A particle in a polyomino of 22 squares

· · · A · · B ·
C D E F G H I J
· K L M N · · ·
O P Q R S · · ·
· T U · V · · ·

A to V are unit squares. Bound the lowest eigenvalue λ of the continuum −∇² in the lettered region, with ψ = 0 on its walls. How much does λ rise when one square is removed?

Bounds, including those on each rise, are rounded outwards (lower ones down, upper ones up). Gaps and rises come from the printed bounds.

Enlarging the region lowers λ, so the enclosing 8×5 box gives λ ≥ π²(1/64 + 1/25) ≥ 0.5489. Rounding it into a disc of the same area 22 also lowers it (Faber–Krahn), so λ ≥ 2.4048²π/22 ≥ 0.8258. Along a wall-to-wall chord of length ℓ, the kinetic energy is at least π²/ℓ² per unit probability. Summed over the axis-parallel chords through a point, 1/ℓ² is 1/64 + 1/16 = 5/64 in D, E, F and G; 1/25 + 1/16 = 41/400 in P, Q, R and S; 1/16 + 1/16 = 1/8 in K, L, M and N; 1/64 + 1/4 = 17/64 in I; 1/16 + 1/4 = 5/16 in T and U; 1/64 + 1 = 65/64 in C, H and J; and no less in A, B, O and V. So λ ≥ 5π²/64 ≥ 0.7710.

The inscribed 4×3 rectangle DEFGKLMNPQRS gives λ ≤ 25π²/144 ≤ 1.714. A better trial state mixes the normalized ground states of two rectangles, each extended by zero: u₁ on DEFGKLMNPQRS (4×3, level 1.714) and u₂ on DEKLPQTU (2×4, level 3.085). Where they overlap, (∫uᵢuⱼ, ∫∇uᵢ·∇uⱼ) is (0.534, 0.660) for u₁u₂. These are rounded to the safe side, and ψ = 5u₁ + u₂ has ∫ψ² ≥ 31.34 and ∫|∇ψ|² ≤ 52.535, so λ ≤ 1.677.

Hersch's method gives each shared edge its own number p, and adds p∫ψ² over that edge to the energy on one side and −p∫ψ² on the other, which changes nothing in total. Each square then separates into intervals with these Robin coefficients at their ends (∞ at walls), and λ is at least the lowest square's level. The table gives each interval's two coefficients and its ground state, with rounded constants and coordinates measured within the square, and adds up the exact levels, each rounded down.

square | x ends: ground state | y ends: ground state | level ≥
A | (∞, ∞): sin(πx) | (−2.92, ∞): sinh(2.90(1−y)) | 9.869 − 8.425 = 1.444
B | (∞, ∞): sin(πx) | (−2.92, ∞): sinh(2.90(1−y)) | 9.869 − 8.425 = 1.444
C | (∞, −2.92): sinh(2.90x) | (∞, ∞): sin(πy) | −8.425 + 9.869 = 1.444
D | (2.92, −0.71): sin(0.280x + 0.096) | (−0.51, ∞): sin(1.15(1−y)) | 0.078 + 1.333 = 1.411
E | (0.71, −0.2): cos(0.560x − 0.90) | (−0.6, ∞): sin(1.05(1−y)) | 0.313 + 1.108 = 1.421
F | (0.2, 0.94): cos(0.972x − 0.20) | (−0.52, 2.92): sin(0.695(1−y) + 0.23) | 0.944 + 0.482 = 1.426
G | (−0.94, 2.9): sinh(0.685(1−x) + 0.24) | (−0.27, ∞): sin(1.38(1−y)) | −0.469 + 1.896 = 1.427
H | (−2.9, 2.14): cosh(2.90(1−x) + 0.94) | (∞, ∞): sin(πy) | −8.426 + 9.869 = 1.443
I | (−2.14, 2.92): sinh(2.13(1−x) + 0.93) | (∞, 2.92): sin(2.44y) | −4.540 + 5.975 = 1.435
J | (−2.92, ∞): sinh(2.90(1−x)) | (∞, ∞): sin(πy) | −8.425 + 9.869 = 1.444
K | (∞, −0.63): sin(1.02x) | (−0.05, 0.51): cos(0.613y + 0.081) | 1.031 + 0.375 = 1.406
L | (0.63, 0.06): cos(0.766x − 0.69) | (0.3, 0.6): cos(0.905y − 0.32) | 0.587 + 0.819 = 1.406
M | (−0.06, 0.77): cos(0.730x + 0.082) | (0.43, 0.52): cos(0.937y − 0.43) | 0.532 + 0.877 = 1.409
N | (−0.77, ∞): sin(0.812(1−x)) | (0.57, 0.27): cos(0.876y − 0.58) | 0.659 + 0.767 = 1.426
O | (∞, −2.92): sinh(2.90x) | (∞, ∞): sin(πy) | −8.425 + 9.869 = 1.444
P | (2.92, −0.48): sin(0.750x + 0.25) | (1.08, 0.05): cos(0.920y − 0.87) | 0.562 + 0.845 = 1.407
Q | (0.48, 0.46): cos(0.933x − 0.48) | (1.52, −0.3): sin(0.733y + 0.45) | 0.870 + 0.537 = 1.407
R | (−0.46, 0.63): sinh(0.337(1−x) + 0.60) | (∞, −0.43): sin(1.24y) | −0.114 + 1.527 = 1.413
S | (−0.63, ∞): sin(1.02(1−x)) | (2.92, −0.57): sin(0.616y + 0.21) | 1.031 + 0.380 = 1.411
T | (∞, −0.37): sin(1.29x) | (∞, −1.08): sinh(0.494y) | 1.668 − 0.244 = 1.424
U | (0.37, ∞): sin(1.78(1−x)) | (∞, −1.52): sinh(1.32y) | 3.154 − 1.732 = 1.422
V | (∞, ∞): sin(πx) | (∞, −2.92): sinh(2.90y) | 9.869 − 8.425 = 1.444

Hence λ ≥ 1.406, set by K and L. Subdividing tightens this. Each row below uses the optimal p on its grid for the lower bound, and Rayleigh–Ritz with piecewise biquadratic functions for the upper one. Graded parts grow as 1:3:5:… from both ends.

parts per side | numbers p | functions | lower | upper | gap/upper | time
1 | 28 | 57 | 1.412 | 1.512 | 6.6% | 9 ms
2 equal | 144 | 289 | 1.443 | 1.500 | 3.8% | 20 ms
4 equal | 640 | 1281 | 1.468 | 1.495 | 1.8% | 0.2 s
8 equal | 2688 | 5377 | 1.480 | 1.493 | 0.87% | 0.3 s
8 graded | 2688 | 5377 | 1.4859 | 1.4918 | 0.40% | 0.3 s
16 graded | 11008 | 22017 | 1.4898 | 1.4916 | 0.12% | 1.5 s

The certificate's 1.406 closes 87% of the gap between Faber–Krahn's 0.8258 and the upper bound 1.4916.

Removing a square can only raise λ. The same method encloses the new level, here for seven of the squares, favouring the well-occupied ones, beside the (uncertified) probability that each held before. Rises are measured from [1.4898, 1.4916].

removed | probability | lower | upper | rise
D, which cuts off C | 1.8% | 1.706 | 1.711 | 14% to 15%
E | 6.9% | 2.163 | 2.171 | 45% to 46%
F, which cuts off A | 7.7% | 2.057 | 2.064 | 37% to 39%
L | 23% | 3.163 | 3.172 | 112% to 113%
M | 20% | 2.663 | 2.672 | 78% to 80%
P, which cuts off O | 4.9% | 1.818 | 1.823 | 21% to 23%
Q | 12% | 2.338 | 2.346 | 56% to 58%